Driven two-photon Jaynes–Cummings model with a Kerr term: bounds on ⟨a†a⟩

A doublet (σz = ±1, σ₊ = σ₋† = |↑⟩⟨↓|) couples to an untruncated oscillator a. In units of a's quantum,
H = a†a + σz + 0.5a†²a² + 0.25(a²σ₊ + a†²σ₋) + (σ₊ + σ₋).
Enclose ⟨a†a⟩ in the lowest of the states that H connects to |0,↓⟩ (no quanta).

Bounds are rounded outwards (lower ones down, upper ones up), and pivots are rounded down. Widths come from the printed numbers.

a²σ₊ annihilates |0,↓⟩, and σ₊ and a†²σ₋ alternately generate |0,↓⟩, |0,↑⟩, |2,↓⟩, |2,↑⟩, |4,↓⟩, …. In this chain d(n) = ⟨n|H|n⟩ and β(n) = ⟨n−1|H|n⟩², counting sites from 0.
|2j,↓⟩: d(2j) = 2j − 1 + 0.5(2j)(2j−1) = 2j² + j − 1, β(2j) = 0.0625(2j)(2j−1).
|2j,↑⟩: d(2j+1) = 2j + 1 + 0.5(2j)(2j−1) = 2j² + j + 1, β(2j+1) = 1.
Thus d = −1, 1, 2, 4, 9, 11, 20, 22, … and β = 0, 1, 0.125, 1, 0.75, 1, 1.875, 1, ….

The lowest state is a trial state for H + εa†a, whose lowest level therefore obeys E(ε) ≤ E(0) + ε⟨a†a⟩. So E(0) is needed from above, and E(±ε) from below. The state ψ = (100, −42, 5, −1) has Σψ² = 11790 and Σdψ² = −10000 + 1764 + 50 + 4 = −8182, and the links subtract 2(4200√1 + 210√0.125 + 5√1) ≥ 8558.4, so ⟨H⟩ ≤ (−8182 − 8558.4)/11790 ≤ −1.4198. Its own value of a†a, (50 + 2)/11790 ≈ 0.00441, is no bound.

For ε = 0.05, d(2j) = 2j² + 1.1j − 1 and d(2j+1) = 2j² + 1.1j + 1. For any weight q > 0, a link can lower the energy by at most qψ(n)² + (β/q)ψ(n−1)², by a completed square. So H ≥ diag R, with R(n) = d(n) − q(n) − β(n+1)/q(n+1) and q(0) = 0. The weights q(2j) = 1.25(2j) and q(2j+1) = 5 give
R(2j) = 2j² + 1.1j − 1 − 1.25(2j) − 0.2 = 2j² − 1.4j − 1.2,
R(2j+1) = 2j² + 1.1j + 1 − 5 − 0.05(2j+1) = 2j² + j − 4.05.
Beyond site 3, R(n) ≥ R(4) = 4 ≥ x = −1.4199, so there the pivots of H − x, eliminated inwards by p(n) = d(n) − x − β(n+1)/p(n+1), are at least q(n). From q(4) = 5, rounding down:
p(3): 5.5199 − 0.75/5 → 5.3699
p(2): 3.5199 − 1/5.3699 → 3.3336
p(1): 2.4199 − 0.125/3.3336 → 2.3824
p(0): 0.4199 − 1/2.3824 → 0.0001
All are positive, so E(0.05) ≥ −1.4199.

For ε = −0.05, d(2j) = 2j² + 0.9j − 1 and d(2j+1) = 2j² + 0.9j + 1. The same q gives R(2j) = 2j² − 1.6j − 1.2 and R(2j+1) = 2j² + 0.8j − 4.05. Beyond site 3, R(n) ≥ R(4) = 3.6 ≥ x = −1.4203, and from q(4) = 5:
p(3): 5.3203 − 0.75/5 → 5.1703
p(2): 3.3203 − 1/5.1703 → 3.1268
p(1): 2.4203 − 0.125/3.1268 → 2.3803
p(0): 0.4203 − 1/2.3803 → 0.0001
So E(−0.05) ≥ −1.4203.

Hence ⟨a†a⟩ ≥ (−1.4199 + 1.4198)/0.05 = −0.002 (which is trivial) and ⟨a†a⟩ ≤ (−1.4198 + 1.4203)/0.05 = 0.01. With more digits in the energies, and ⟨a†a⟩ ≈ 0.00371 as the scale:
last site kept | ε | lower | upper | width/⟨a†a⟩
1 | ±0.1 | −0.08 | 0.08 | 43
1 | ±0.01 | −0.75 | 0.75 | 404
1 | ±0.001 | −7.5 | 7.5 | 4043
3 | ±0.1 | 0.00339 | 0.00408 | 0.19
3 | ±0.01 | 0.0027 | 0.0047 | 0.54
3 | ±0.001 | −0.006 | 0.014 | 5.4
5 | ±0.1 | 0.00347 | 0.00397 | 0.13
5 | ±0.01 | 0.003681 | 0.003731 | 0.013
5 | ±0.001 | 0.0037029 | 0.0037093 | 0.0017

The curvature −E″(0) ≈ 0.0049 adds about 0.0049|ε| to the width at small ε, while errors in the energies are divided by |ε|. From the row with last site 5 and ε = ±0.001, 0.0037029 ≤ ⟨a†a⟩ ≤ 0.0037093.